An electron around a charged core in a spherical shell with Robin walls: local-energy bounds

In effective atomic units, H = −½∇² + 1/r acts in the 3D continuum region 0.5 < r < 2, with ∂ψ/∂r = 0.25ψ at r = 0.5 and ∂ψ/∂r = 0.25ψ at r = 2. Bound E, the lowest level with ℓ = 0, from both sides. Levels are counted within that sector.

Bounds, including intermediate ones, are rounded outwards (lower ones down, upper ones up). Gaps and shortfalls come from the printed numbers.

Since 1/r ≥ 0.5, and the lowest level without it is at least −0.2013, E ≥ 0.2987.

Put r = 0.5 + 1.5x and write the radial function as f(x)/r. On 0 < x < 1,
  Hf = [−(2 + 6x)f″ + 18f]/(9 + 27x).
The boundary conditions are f′(0) = (27/8)f(0) and f′(1) = (9/8)f(1). If f > 0 inside, E lies between the extremes of the local energy e = Hf/f (Barta).

For f = a₀ + a₁x + a₂x² that means 27a₀ − 8a₁ = 0 and 9a₀ + a₁ − 7a₂ = 0, so f = 56 + 189x + 99x². Then e = (68 + 246x + 198x²)/(56 + 357x + 666x² + 297x³), which is least at x = 1 and greatest at x = 0, so 16/43 ≤ E ≤ 17/14.

Degree 3 allows:
  f = 8 + 27x + 27x² − 6x³,
  f′ = 27 + 54x − 18x²,
  f″ = 54 − 36x,
  e = (4 + 26x + 78x² − 12x³)/(8 + 51x + 108x² + 75x³ − 18x⁴).
Expand both polynomials in x^j(1 − x)^(4 − j):
j | numerator | denominator | ratio
0 | 4 | 8 | 0.500
1 | 42 | 83 | 0.506
2 | 180 | 309 | 0.583
3 | 238 | 476 | 0.500
4 | 96 | 224 | 0.429
The denominators are positive, so f has no other zero and e is a weighted mean of the ratios. Rows 4 and 2, rounded outwards, prove 0.428 ≤ E ≤ 0.583. Subdivision sharpens that to 0.428 ≤ E ≤ 0.532, with e least at x = 1.

Degree 8 does better:
  f = 72 + 243x + 248x² − 42x³ + 56x⁴ − 115x⁵ + 92x⁶ − 43x⁷ + 9x⁸,
  f′ = 243 + 496x − 126x² + 224x³ − 575x⁴ + 552x⁵ − 301x⁶ + 72x⁷,
  f″ = 496 − 252x + 672x² − 2300x³ + 2760x⁴ − 1806x⁵ + 504x⁶,
  e = (304 + 1902x + 4632x² − 188x³ + 9288x⁴ − 15018x⁵ + 11484x⁶ − 3798x⁷ + 162x⁸)/(648 + 4131x + 8793x² + 6318x³ − 630x⁴ + 477x⁵ − 2277x⁶ + 2097x⁷ − 1080x⁸ + 243x⁹).
Expand both polynomials in x^j(1 − x)^(9 − j):
j | numerator | denominator | ratio
0 | 304 | 648 | 0.46914
1 | 4638 | 9963 | 0.46552
2 | 30792 | 65169 | 0.47249
3 | 111028 | 237969 | 0.46656
4 | 250248 | 534915 | 0.46783
5 | 362166 | 770670 | 0.46994
6 | 334700 | 713214 | 0.46928
7 | 192078 | 410247 | 0.46820
8 | 62634 | 133380 | 0.46959
9 | 8768 | 18720 | 0.46838
Rows 1 and 2, rounded outwards, prove 0.46552 ≤ E ≤ 0.47250. Subdivision sharpens that to 0.46814 ≤ E ≤ 0.46914, with e least near x = 0.05.

The next level in the sector is Δ ≈ 3.45 higher. Polynomials fitted to flatten e about a numerical solution's energy, checked exactly, give:
degree | lower | upper | gap/Δ | seconds
4 | 0.458 | 0.481 | 0.0067 | 0.007
6 | 0.4674 | 0.4703 | 8.4e-4 | 0.009
8 | 0.46864 | 0.46900 | 1.0e-4 | 0.01
10 | 0.468793 | 0.468836 | 1.2e-5 | 0.02
13 | 0.4688133 | 0.4688151 | 5.2e-7 | 0.02

At E ≈ 0.4688 the eigenfunction's series begins 1 + 3.38x + 3.45x² − 0.624x³ + 1.13x⁴ − 3.35x⁵, and f/72 begins 1 + 3.38x + 3.44x² − 0.583x³ + 0.778x⁴ − 1.60x⁵. The printed f of degree 8 has ⟨r⟩ ≈ 1.608, against 1.608 for the eigenfunction (both uncertified). Its bounds are 2.9e-4 Δ apart, while its mean energy agrees with E to 1e-8 Δ. The comparison bound falls short of the best upper bound by 0.049 Δ (potential's minimum).

Local-energy bounds on the lowest level at four values of ℓ:
ℓ | lower | upper
0 | 0.4688 | 0.4689
1 | 0.9127 | 0.9128
2 | 1.7111 | 1.7112
3 | 2.8158 | 2.8159
So E lies below every level of ℓ = 1, 2 and 3.